Two-sided bounds on the π ionization energies of p-quinone methide

p-Quinone methide, C₇H₆O, is the planar ring C(O)–CH–CH–C(CH₂)–CH–CH, numbered 1 to 6 in that order, with O7 on C1 and C8 on C4. The ring atoms lie on a circle in the yz plane, with z pointing from its centre to C1 and numbers increasing from +z towards +y, and outside bonds are radial (120° angles within substituents). Its bonds, and their symmetric copies, are C1–C2 = 1.48, C2–C3 = 1.36, C3–C4 = 1.46, C1–O7 = 1.23, C4–C8 = 1.36 and C–H = 1.09 Å. Ĥ is the Coulomb Hamiltonian of 8 π electrons (48 more are frozen) in 8 orbitals: π₁² π₂² π₃² π₄² of Hartree–Fock (RHF) in cc-pVDZ, and the 4 virtual π combinations closest to the STO-3G space. Its rounded integrals define a finite-basis problem, not the continuum one. Energies are in eV, with totals counted from E(RHF) = −343.420 Eh. The Fock levels are π₁ −14.98 (29% on C1), π₂ −12.98 (29% on C4), π₃ −10.36, π₄ −8.92 (31% on C8), π₅ 2.96 (29% on C8), π₆ 6.80, π₇ 8.19 (30% on C1) and π₈ 12.31. Percentages are uncertified weights of orbitals on atoms and, below, of vectors in excitations i → a of the RHF determinant (only the largest are listed).

ψ is the lowest of 924 ¹A₁ states (in C₂v). Bound the vertical ionization energies I₁ ≤ I₂ ≤ …, counted within each symmetry, to ²B₁ and ²A₂ states of C₇H₆O⁺ in the same orbitals, with trial spaces of up to n + 1 holes and n particles (1h, 2h1p, …) and sharp floors under higher levels. Bounds are rounded outwards. Widths are taken from the printed bounds; other table entries, intermediate steps and diagnostics use unrounded values.

As exceptions, the intervals for I + ε and comparisons between bounds come from the printed numbers. In the tables, the Ritz value θ₁ is an upper bound, and so is rounded up.

A converged Temple bound fixes ψ's energy at −2.8106. Counted from there, Ritz values θ_j are upper bounds on I_j. Let W be the Gram matrix of their residuals, with W₁₁ = σ₁². Let β_m be level m + 1, rounded down after an untimed diagonalization and proved by a Cholesky factorization, so that I_(m+1) ≥ β_m. If θ_m < β_m, the eigenvalues of the m×m matrix θ_j δ_jk − W_jk/√((β_m − θ_j)(β_m − θ_k)) are lower bounds on I₁ to I_m (Lehmann; Temple for m = 1).

²B₁ has 1204 states, beginning with 85% π₄ hole, 57% π₂ hole, 57% π₁ hole and 38% π₄² → π₅, and β₁ = 11.70, β₂ = 13.61 and β₃ = 14.40. The bare π₄ hole has θ = 8.919 + 2.811, and 21% of its variance is from 2h1p terms; its largest part is 8.4% π₃² π₄ → π₆². At 4h3p, θ₁ = 9.024, θ₂ = 11.786, W₁₁ = 4.023, W₂₂ = 3.401 and |W₁₂| = 0.5709. Temple gives I₁ ≥ 9.024 − 4.023/(11.70 − 9.024) ≈ 7.52. For m = 2 the diagonal is 9.024 − 4.023/4.586 = 8.15 and 11.786 − 3.401/1.824 = 9.92, and the coupling 0.5709/√(4.586×1.824) = 0.197, so I₁ ≥ 8.12 and I₂ ≥ 9.94.
space | size | ms | θ₁ | σ₁ | I₁ ≥ (m = 1) | I₁ ≥ (m = 2) | I₁ ≥ (m = 3) | I₂ without β₁ | I₃ without β₂
1h | 3 | 4 | 11.73 | 7.35 | – | – | – | ≤ 15.80 | ≤ 17.80
2h1p | 39 | 4 | 10.88 | 6.54 | −40.72 | −588 | – | [−4.65, 13.55] | ≤ 15.62
3h2p | 215 | 7 | 9.15 | 2.78 | 6.12 | 2.58 | −35.33 | [7.42, 12.21] | [7.70, 14.14]
4h3p | 602 | 29 | 9.03 | 2.01 | 7.52 | 8.12 | 7.94 | [9.94, 11.79] | [10.54, 13.72]
5h4p | 989 | 120 | 8.936 | 0.501 | 8.844 | 8.881 | 8.888 | [11.48, 11.72] | [12.71, 13.63]
6h5p | 1165 | 170 | 8.933 | 0.276 | 8.904 | 8.915 | 8.918 | [11.682, 11.703] | [13.524, 13.615]
At 6h5p, m = 3 is 1.9 times as tight as Temple. At 3h2p, m = 3 is 15 times looser than Temple.

²A₂ has 1148 states, beginning with 83% π₃ hole, 58% π₃ π₄ → π₅, 27% π₄² → π₆ and 36% π₂ π₃ → π₅, and β₁ = 14.34, β₂ = 15.33 and β₃ = 16.68. The bare π₃ hole has θ = 10.362 + 2.811, and 16% of its variance is from 2h1p terms; its largest part is 8.4% π₂ π₃ π₄ → π₅ π₇. At 3h2p, Temple gives I₁ ≥ 10.599 − 2.778²/(14.34 − 10.599) ≈ 8.53.
space | size | ms | θ₁ | σ₁ | I₁ ≥ (m = 1) | I₁ ≥ (m = 2) | I₁ ≥ (m = 3)
1h | 1 | 2 | 13.18 | 7.14 | −30.51 | – | –
2h1p | 29 | 4 | 12.45 | 6.47 | −9.64 | – | –
3h2p | 197 | 6 | 10.60 | 2.78 | 8.53 | – | −135
4h3p | 574 | 26 | 10.48 | 2.11 | 9.32 | 9.55 | 9.66
5h4p | 951 | 97 | 10.366 | 0.512 | 10.300 | 10.312 | 10.323
6h5p | 1119 | 160 | 10.363 | 0.295 | 10.340 | 10.345 | 10.348
At 5h4p, m = 3 is 1.5 times as tight as Temple. At 3h2p, m = 3 is 70 times looser than Temple.

The best bounds, including those from β, compare with Koopmans' theorem (ε is the Fock level, as rounded) as follows, for the distinct tabulated levels enclosed to within 2 eV:
state | largest part | I | width/I | Koopmans' −ε | I + ε
1 ²B₁ | 85% π₄ hole | [8.918, 8.933] | 0.17% | 8.92 | [−0.002, 0.013]
1 ²A₂ | 83% π₃ hole | [10.348, 10.363] | 0.14% | 10.36 | [−0.012, 0.003]
2 ²B₁ | 57% π₂ hole | [11.70, 11.703] | 0.026% | 12.98 | [−1.280, −1.277]
3 ²B₁ | 57% π₁ hole | [13.61, 13.615] | 0.037% | 14.98 | [−1.370, −1.365]